A dilute two-dimensional Bose gas with a hard core and three repulsive steps

Spinless bosons fill the plane, with ħ = mass = 1 and a pair potential v(r) that is infinite for r < 0.3, 100 up to r = 0.5, 9 up to r = 0.6, 1 up to r = 1 and 0 beyond. We bound the ground-state energy per particle, e, in the thermodynamic limit, at the densities n = 0.0001, n = 2×10⁻⁸, n = 10⁻²⁵ and n = 10⁻⁵¹.

Bounds on e are rounded outwards (lower ones down, upper ones up), and the gaps between them come from the printed numbers. Each k² is rounded down.

Solve ∇²f = vf outwards, with I₀(κr) and K₀(κr), κ = √v: κ = 10 gives f′/f = 9.320 at r = 0.5, κ = 3 gives f′/f = 4.713 at r = 0.6 and κ = 1 gives f′/f = 1.3437 at r = 1. Matching ln(r/a) gives the scattering length a = exp(−1/1.3437) = 0.4751. Energies marked * are in units of the dilute limit, 2πn/|ln na²|.

Dyson's lemma. If −∇²f + vf = k²f has f > 0 and f′ ≥ 0 up to R, then integrating along rays in the other particles' Voronoi cells gives H ≥ k²X/2, where X counts the particles with a neighbour within R. The others form a packing, so their share is at most 2/(√3 nR²) (Thue), and e ≥ k²(1 − share)/2.

From above, take such an f with f′(b) just above 0, scaled to 1 from b on. Its product over pairs has e = (n/2)∫g(v − ½∇²ln f) (Jackson–Feenberg). The bracket is nonnegative, and as f ≤ 1 the pair distribution obeys g ≤ f²/(1 − h)², with h = n∫(1 − f²). So e ≤ e₂/(1 − h)², where e₂ = (n/2)∫(f′² + vf²).

Quantity | n = 0.0001 | n = 2×10⁻⁸ | n = 10⁻²⁵ | n = 10⁻⁵¹
na² | 0.0000226 | 4.51×10⁻⁹ | 2.26×10⁻²⁶ | 2.26×10⁻⁵²
R | 150 | 11000 | 4.7×10¹² | 4.7×10²⁵
k² | 0.0000176 | 1.77×10⁻⁹ | 3.1×10⁻²⁷ | 1.53×10⁻⁵³
packed share | 0.513 | 0.477 | 0.5227 | 0.5227
e* ≥ | 0.0729 | 0.0707 | 0.0695 | 0.0691
b | 40 | 3000 | 1.5×10¹² | 1.5×10²⁵
h | 0.05903 | 0.0331 | 0.0124 | 0.00606
e₂* | 1.26796 | 1.1280 | 1.0347 | 1.0170
e* ≤ | 1.4321 | 1.2066 | 1.0609 | 1.0295

Cells (Lieb–Yngvason). In Neumann cells of side ℓ, keep a share η of the kinetic energy, with gap Δ = ηπ²/(2ℓ²), and turn the rest into UX, with U = (1 − η)k²/2. In the constant state |0⟩ of p particles, let q be the chance that a pair is within R, and q₀ ≤ 1 its value without walls. Then ⟨X⟩ ≥ x = p(q/q₀)(1 − (1 − q₀)^(p−1)), and counting pairs gives ⟨X²⟩/⟨X⟩ ≤ w = min(p, p(p − 1)q[2 + (p − 2)(4q₀ + (p − 3)q)]/x). Since X ≥ X|0⟩⟨0|X/⟨X⟩, the cell's energy Eₚ is at least the smaller root of E² − (Δ + Uw)E + ΔUx, and E₁ = 0. If Eₚ ≥ μp − c up to a p at which Eₚ ≥ μp, superadditivity extends that to all p, and e ≥ μ − c/(nℓ²). The tables show a few p, and their x, w and Eₚ* use unrounded inputs.

n = 0.0001: ℓ = 140, R = 46, k² = 0.000244 and η = 0.63 give Δ* = 2.70, U* = 0.769 and q = 0.2504. Take μ* = 0.2299.
p | 2 | 3 | 5
x | 0.5008 | 1.248 | 2.987
w | 2.000 | 3.000 | 5.000
Eₚ* | 0.2614 | 0.5859 | 1.150
Eₚ* − μ*p | −0.1984 | −0.1038 | 0.0005
The worst of all p ≤ 5 is p = 1, so e* ≥ 0.2299 − 0.2299/1.96, which certifies 0.112.

n = 2×10⁻⁸: ℓ = 10000, R = 3200, k² = 2.41×10⁻⁸ and η = 0.54 give Δ* = 4.07, U* = 0.848 and q = 0.2396. Take μ* = 0.2982.
p | 2 | 4 | 6
x | 0.4791 | 2.049 | 3.826
w | 2.000 | 4.000 | 6.000
Eₚ* | 0.3027 | 1.114 | 1.794
Eₚ* − μ*p | −0.2937 | −0.0788 | 0.0048
The worst of all p ≤ 6 is p = 1, so e* ≥ 0.2982 − 0.2982/2, which certifies 0.149.

n = 10⁻²⁵: ℓ = 4.7×10¹², R = 1.6×10¹², k² = 2.78×10⁻²⁶ and η = 0.28 give Δ* = 5.88, U* = 0.941 and q = 0.2656. Take μ* = 0.3947.
p | 2 | 4 | 6
x | 0.5312 | 2.168 | 3.922
w | 2.000 | 4.000 | 6.000
Eₚ* | 0.3990 | 1.466 | 2.369
Eₚ* − μ*p | −0.3904 | −0.1128 | 0.0008
The worst of all p ≤ 6 is p = 1, so e* ≥ 0.3947 − 0.3947/2.209, which certifies 0.216.

n = 10⁻⁵¹: ℓ = 5.2×10²⁵, R = 1.3×10²⁵, k² = 2.04×10⁻⁵² and η = 0.32 give Δ* = 11.1, U* = 1.31 and q = 0.1566. Take μ* = 0.5262.
p | 2 | 6 | 9
x | 0.3133 | 3.182 | 5.930
w | 2.000 | 6.000 | 9.000
Eₚ* | 0.3408 | 2.876 | 4.749
Eₚ* − μ*p | −0.7116 | −0.2812 | 0.0132
The worst of all p ≤ 9 is p = 2, so e* ≥ 0.5262 − 0.7116/2.704, which certifies 0.263.

Result | n = 0.0001 | n = 2×10⁻⁸ | n = 10⁻²⁵ | n = 10⁻⁵¹
e* ≥, cells reoptimized for Temple's Ux(Δ − Uw)/(Δ − Ux) | 0.0809 | 0.113 | 0.194 | 0.237
best gap/upper bound | 92% | 88% | 80% | 74%